Ground-state phase diagram of the hard-core lattice gas on the chain

The infinite chain has a site at every integer x, and R is the distance between two sites. Each site has an occupation n = 0 or 1, and H = Σ V nᵢnⱼ − Σ μ nᵢ, counting each pair once, with couplings labelled by symmetry class. No two particles may form a pair of class 1 or 2.

class | R² | example | pairs per site
1 | 1 | 0 to 1 | 1
2 | 4 | 0 to 2 | 1
3 | 9 | 0 to 3 | 1
5 | 25 | −4 to 1 | 1
6 | 36 | −4 to 2 | 1

Bound the ground-state energy per site, E₀, for all real V₃, V₅, V₆ and μ.

With spatial averages θ = ⟨n⟩ and P = ⟨nᵢnⱼ⟩, the energy per site is E = −μθ + V₃P₃ + V₅P₅ + V₆P₆. An inequality that holds in every state of a small cluster can be averaged over all the cluster's symmetry images. That makes it a linear constraint on these moments in any configuration, periodic or not. Below, a, b, c, … are the values on a cluster's sites, in order, and brackets give the classes of their pairs.

On the straight row a at −3, b at 0, c at 2 [bc excluded; ab in class 3; ac in 5], the integer N = b+c−a has ⟨N⟩ = θ and ⟨N²⟩ = 3θ − 2P₃ − 2P₅, so N(N−1) ≥ 0 gives L₁ = θ − P₃ − P₅ ≥ 0.
On the straight row a at −5, b at 0, c at 1 [bc excluded; ab in 5; ac in 6], (b+c−a)(b+c−a−1) ≥ 0 gives L₂ = θ − P₅ − P₆ ≥ 0.
On the straight row −3, 0, 3 [ab, bc in 3; ac in 6], (a−b+c)(a−b+c−1) ≥ 0 gives L₃ = θ − 2P₃ + P₆ ≥ 0.
On the straight row a at −2, b at −1, c at 0, d at 1, e at 2, f at 3 [ab, ac, bc, bd, cd, ce, de, df, ef excluded; be in 3; af in 5], L₄ = ⟨(1−b)(1−c)(1−d)(1−e)(1−f) + f(1−a)(1−b)(1−c)⟩ = 1 − 4θ + P₃ − P₅ ≥ 0.
On the straight row a at −2, b at −1, c at 0, d at 1, e at 2, f at 3, g at 4, add these lines, whose means follow the arrows:
  a + g − 2(b + c + d + e + f) → −8θ
  2(be + cf) + ad + dg → 6P₃
  −(af + bg) → −2P₅
  −4ag → −4P₆
  2bf − (ae + cg) → 0, in a further class 4, with R² = 16
Over 19 allowed states the least sum is −2, so L₅ = 1 − 4θ + 3P₃ − P₅ − 2P₆ ≥ 0.

These, with the obvious P₃ ≥ 0, P₅ ≥ 0 and P₆ ≥ 0, enclose a polytope with 7 vertices. As E is linear, its least value at a vertex bounds E₀ from below.

vertex | k with Lₖ = 0 | θ | P₃ | P₅ | P₆ | E
I | 1, 2, 3 | 0 | 0 | 0 | 0 | 0
II | 1, 2, 3, 4, 5 | 1/3 | 1/3 | 0 | 1/3 | (V₃ + V₆ − μ)/3
III | 4, 5 | 1/4 | 0 | 0 | 0 | −μ/4
IV | 1, 2, 4, 5 | 1/5 | 0 | 1/5 | 0 | (V₅ − μ)/5
V | 2, 5 | 1/6 | 0 | 0 | 1/6 | (V₆ − μ)/6
VI | 3, 4 | 2/7 | 1/7 | 0 | 0 | (V₃ − 2μ)/7
VII | 1, 3, 4 | 1/4 | 1/8 | 1/8 | 0 | (V₃ + V₅ − 2μ)/8

Periodic structures realize these:
I: the empty lattice.
II: particles only where x ≡ 0 mod 3 (3-site cell).
III: particles only where x ≡ 0 mod 4 (4-site cell).
IV: particles only where x ≡ 0 mod 5 (5-site cell).
V: particles only where x ≡ 0 mod 6 (6-site cell).
VI: particles only where x ≡ 0, 3 mod 7 (7-site cell).
VII: particles only where x ≡ 0, 3 mod 8 (8-site cell).

As all 7 are realized, the bound is always exact. A realized vertex is a ground state wherever no adjacent vertex (in brackets) is lower, for example:
V: μ ≥ V₆ (I), 2V₃ + V₆ ≥ μ (II), 2V₆ + μ ≤ 0 (III), 6V₅ ≥ 5V₆ + μ (IV).
VI: 2μ ≥ V₃ (I), 4V₃ + 7V₆ ≥ μ (II), μ ≥ 4V₃ (III), 7V₅ + 2μ ≥ V₃ (VII).
VII: 2μ ≥ V₃ + V₅ (I), 5V₃ + 8V₆ ≥ 3V₅ + 2μ (II), 3V₅ + 2μ ≥ 5V₃ (IV), V₃ ≥ 7V₅ + 2μ (VI).

The last table starts from the box in which each moment has its own range, and admits the Lₖ by cluster size. It counts the region's vertices and those that a structure realizes. The searches whose results were kept took 0.2 s, with candidate clusters and inequalities already listed.

inequalities | vertices | realized | relative volume
none | 16 | 1 | 3780
up to 3 sites | 7 | 1 | 276
up to 6 sites | 7 | 6 | 1.22
up to 7 sites | 7 | 7 | 1.00